Exactly solvable pieces for the spin-1 Heisenberg model on a modulated square lattice, J = (3/4, 1/4, 1)

Spins 1 sit on an infinite square lattice with a periodic pattern of couplings. Its 2D cell has four sites (A1, A2, B1, B2), and A2(1,0) is A2 shifted by (1,0) cells. Each cell's eight bonds form three symmetry classes:
class 1, J₁ = 3/4: A1–A2, A1–A2(1,0) (making chains)
class 2, J₂ = 1/4: A1–B1, A1–B1(1,0), A2–B2(0,1), A2–B2(1,1) (making chains)
class 3, J₃ = 1: B1–B2, B1–B2(1,0) (making chains)
H = Σ J Sᵢ·Sⱼ counts each bond once, with ħ = 1. Bound the ground-state energy per site, e.

Decimal bounds are rounded outwards (lower ones down, upper ones up). Gaps and percentages come from the printed numbers.

Let cₖ be the mean of ⟨S·S⟩ over class k. The classes have 1/2, 1 and 1/2 bonds per site, so e = (3/8)c₁ + (1/4)c₂ + (1/2)c₃. An operator inequality on a small piece, averaged over its symmetry copies, constrains c₁, c₂ and c₃ in any state. Minimizing e under such constraints gives a lower bound. A piece's sites are numbered as listed, and a sum of spins shares its letter with its quantum number.

Single bonds allow −2 ≤ c₁, c₂, c₃ ≤ 1, so e ≥ −9/4, with the optimum c = (−2, −2, −2).

Stars.
(a) On the two-arm star {B1, B2, B2(1,0)}, K = S₂+S₃ and T = S₁+K give S₁·K = (1/2)T(T+1) − (1/2)K(K+1) − 1, with minimum −3 at (K, T) = (2, 1) (next −2 at (1, 0), then −1 at (1, 1) and (2, 2)). Its two bonds of class 3 give 2c₃ ≥ −3, which the last optimum's −4 violates.
(b) On the three-arm star {A1, A2, B1, A2(1,0)}, K = S₂+S₃+S₄ and T = S₁+K give S₁·K = (1/2)T(T+1) − (1/2)K(K+1) − 1, with minimum −4 at (K, T) = (3, 2) (next −3 at (2, 1), then −2 at (1, 0)). Its bonds 1–2, 1–4 (class 1) and 1–3 (class 2) give 2c₁ + c₂ ≥ −4, which the last optimum's −6 violates.
(c) The three-arm star {B1, A1, B2, B2(1,0)} has the levels of (b). Its bonds 1–2 (class 2) and 1–3, 1–4 (class 3) give c₂ + 2c₃ ≥ −4, which the last optimum's −6 violates.
By (a), (b) and (c), e = (3/16)(2c₃) + (3/16)(2c₁ + c₂) + (1/16)(c₂ + 2c₃) ≥ −9/16 − 3/4 − 1/4 = −25/16, now at c = (−3/2, −1, −3/2).

Complete multipartite pieces.
(d) On the square {A1, A1(1,0), A2(1,0), B1(1,0)} (opposite corners first), K = S₁+S₂, L = S₃+S₄ and T = K+L give K·L = (1/2)T(T+1) − (1/2)L(L+1) − (1/2)K(K+1), with minimum −6 at (K, L, T) = (2, 2, 0) (next −5 at (2, 2, 1)). Its bonds 1–3, 2–3 (class 1) and 1–4, 2–4 (class 2) give 2c₁ + 2c₂ ≥ −6, which the last optimum's −5 satisfies.
They gain nothing, as c = (−3/2, −1, −3/2) still satisfies both inequalities kept for these pieces. The other is 2c₂ + 2c₃ ≥ −6, from equal weights on the square {A1, B2(1,0), B1, B1(1,0)} (opposite corners first).

Trial states give upper bounds.
Put A2 and B1 down and A1 and B2 up in every cell. Then 2 of 2, 4 of 4 and 2 of 2 bonds are antiparallel, so c = (−1, −1, −1) and e ≤ −9/8 = −1.125.
On each antiparallel bond of class 1 or 3, with i up and j down, now apply exp(−2iθ SˣᵢSʸⱼ), and write s = sin θ, u = cos θ. These gates commute, and a partner of spin S shortens a site's mean spin by u^(2S). Summing 2S over a site's partners gives m = 4. With g = uᵐ⁻¹, a gated bond's ⟨S·S⟩ is multiplied by gᵢgⱼ + s(gᵢ + gⱼ), and any other's by u^(2S) for each partner that its ends don't share:
  c₁ = −u⁶ − 2su³
  c₂ = −u⁸
  c₃ = −u⁶ − 2su³
At s = 0.21, c ≈ (−1.2660, −0.8349, −1.2660) and e ≤ −1.3164.

Each row keeps the pieces above it, except in the last column. Gaps run from the exact fractions above to the −1.3164 of the gated state, relative to its magnitude.
pieces added | inequalities kept for these pieces (the strongest for each left side) | e ≥ | gap | e ≥ from these and single bonds
single bonds | 6 | −2.2500 | 71% | −2.2500
stars | 9 | −1.5625 | 19% | −1.5625
complete multipartite pieces | 2 | −1.5625 | 19% | −2.0000
The last column also rests on:
  for complete multipartite pieces, e = (1/8)c₁ + (1/2)c₃ + (1/8)(2c₁ + 2c₂) ≥ −1/4 − 1 − 3/4 = −2
Of the inequalities kept in all rows together, six aren't printed above, as no bound in the table needs them.

So −1.5625 ≤ e ≤ −1.3164. The gated state leaves slack 0.4680 in (a), 0.6331 in (b) and 0.6331 in (c). Multiplied by 3/16, 3/16 and 1/16, that is 36%, 48% and 16% of the gap of 0.2461. With e ≤ −1.3164, single bonds and the lettered inequalities force c₁ ≤ −0.843; c₂ ≤ 0.735; −1.500 ≤ c₃ ≤ −0.882.

Varying J₂ alone also uses:
  2c₁ ≥ −3, from equal weights on the two-arm star {A1, A2, A2(1,0)}
  2c₂ ≥ −3, from equal weights on the two-arm star {A1, B1, B1(1,0)}
  2c₁ + 2c₂ ≥ −5, from equal weights on the four-arm star {A1, A2, B1, A2(1,0), B1(1,0)}
  2c₂ + 2c₃ ≥ −5, from equal weights on the four-arm star {B1, A1, B2, A1(−1,0), B2(1,0)}
The bound is then a broken line:
J₂ | optimal c | e ≥
0 to 7/8 | (−3/2, −1, −3/2) | −21/16 − J₂
7/8 to 2 | (−1, −3/2, −1) | −7/8 − (3/2)J₂